Rabi model with a Kerr term: lowest level of a sector

A doublet (σz = ±1, σ₊ = σ₋† = |↑⟩⟨↓|) couples to an untruncated oscillator a. In units of a's quantum,
H = a†a + 1.5σz + 0.05a†²a² + 0.6(a + a†)(σ₊ + σ₋).
Enclose the lowest energy E among the states that H connects to |0,↓⟩ (no quanta).

Bounds are rounded outwards (lower ones down, upper ones up). Gaps, misses and percentage errors come from the printed numbers.

aσ₊ annihilates |0,↓⟩, and a†σ₊ and a†σ₋ alternately generate |0,↓⟩, |1,↑⟩, |2,↓⟩, |3,↑⟩, |4,↓⟩, …. In this chain d(n) = ⟨n|H|n⟩ and β(n) = ⟨n−1|H|n⟩², counting sites from 0.
|2j,↓⟩: d(2j) = 2j − 1.5 + 0.05(2j)(2j−1) = 0.2j² + 1.9j − 1.5, β(2j) = 0.36(2j).
|2j+1,↑⟩: d(2j+1) = (2j+1) + 1.5 + 0.05(2j+1)(2j) = 0.2j² + 2.1j + 2.5, β(2j+1) = 0.36(2j+1).
Thus d = −1.5, 2.5, 0.6, 4.8, 3.1, 7.5, 6, 10.6, … and β = 0, 0.36, 0.72, 1.08, 1.44, 1.8, 2.16, 2.52, ….

For any weight q > 0, a link can lower the energy by at most qψ(n)² + (β/q)ψ(n−1)², by a completed square. So H ≥ diag R, with R(n) = d(n) − q(n) − β(n+1)/q(n+1) and q(0) = 0. The weights q(2j) = 2j and q(2j+1) = 1.6(2j+1) give
R(2j) = 0.2j² + 1.9j − 1.5 − 2j − 0.225 = 0.2j² − 0.1j − 1.725,
R(2j+1) = 0.2j² + 2.1j + 2.5 − 1.6(2j+1) − 0.36 = 0.2j² − 1.1j + 0.54.
So R = −1.725, 0.54, −1.625, −0.36, −1.125, … and E ≥ R(0) = −1.725.

Now keep sites 0 to 3 exact. For the tail, q(2j) = 0.9(2j) and q(2j+1) = 1.6(2j+1) give
R(2j) = 0.2j² + 1.9j − 1.5 − 0.9(2j) − 0.225 = 0.2j² + 0.1j − 1.725,
R(2j+1) = 0.2j² + 2.1j + 2.5 − 1.6(2j+1) − 0.4 = 0.2j² − 1.1j + 0.5.
Beyond site 3, R(n) ≥ R(7) = −1 ≥ x = −1.5964, so there the pivots of H − x, eliminated inwards by p(n) = d(n) − x − β(n+1)/p(n+1), are at least q(n). From q(4) = 3.6, rounding down:
p(3): 6.3964 − 1.44/3.6 → 5.9964
p(2): 2.1964 − 1.08/5.9964 → 2.0162
p(1): 4.0964 − 0.72/2.0162 → 3.7392
p(0): 0.0964 − 0.36/3.7392 → 0.0001
All are positive, so E ≥ −1.5964. The state ψ = (100, −16, 7, −1) has Σψ² = 10306 and Σdψ² = −15000 + 640 + 29.4 + 4.8 = −14325.8, and the links subtract 2(1600√0.36 + 112√0.72 + 7√1.08) ≥ 2124.6, so ⟨H⟩ ≤ (−14325.8 − 2124.6)/10306 ≤ −1.5961.

The coupling lowers the level by S = d(0) − E ≈ 0.0963. Each row is a separate certificate, whose pivots keep more digits than the worked ones.
last site kept | lower (pivots) | upper (chain cut there) | gap/S | time
1 | −1.5974 | −1.5880 | 0.098 | 4 ms
2 | −1.59649 | −1.59555 | 0.0098 | 3 ms
3 | −1.596279 | −1.596228 | 5.3e-4 | 3 ms
4 | −1.5962680 | −1.5962659 | 2.2e-5 | 3 ms
5 | −1.596267802 | −1.596267717 | 8.8e-7 | 3 ms

The bound −1.725 misses by 134% of S, of which 44% is ⟨R⟩ − R(0) and 56% the dropped squares. Uncertified, ⟨a†a⟩ ≈ 0.0342 and ⟨σz⟩ ≈ −0.950.

Second-order perturbation theory about site 0 gives −1.5 − 0.36/4 ≈ −1.59000, which is too high by 6.5% of S. Fourth order adds (0.36/4²)(0.36/4 − 0.72/2.1) ≈ −0.00569, and the sum, −1.59569, is too high by 0.60% of S. Without the odd links (rotating-wave approximation) the lowest level is the unpaired |0,↓⟩, at −1.5, which is too high by 100% of S.

With the couplings scaled by λ, new round weights, and the miss and S taken from each row's upper bound:
λ | bound from the least R | E | its miss/S
0.25 | −1.51500 | [−1.50565, −1.50564] | 166%
0.5 | −1.5563 | [−1.5229, −1.5228] | 147%
1.5 | −2.040 | [−1.739, −1.738] | 127%
2 | −2.400 | [−1.997, −1.996] | 81%
3 | −3.660 | [−3.152, −3.151] | 31%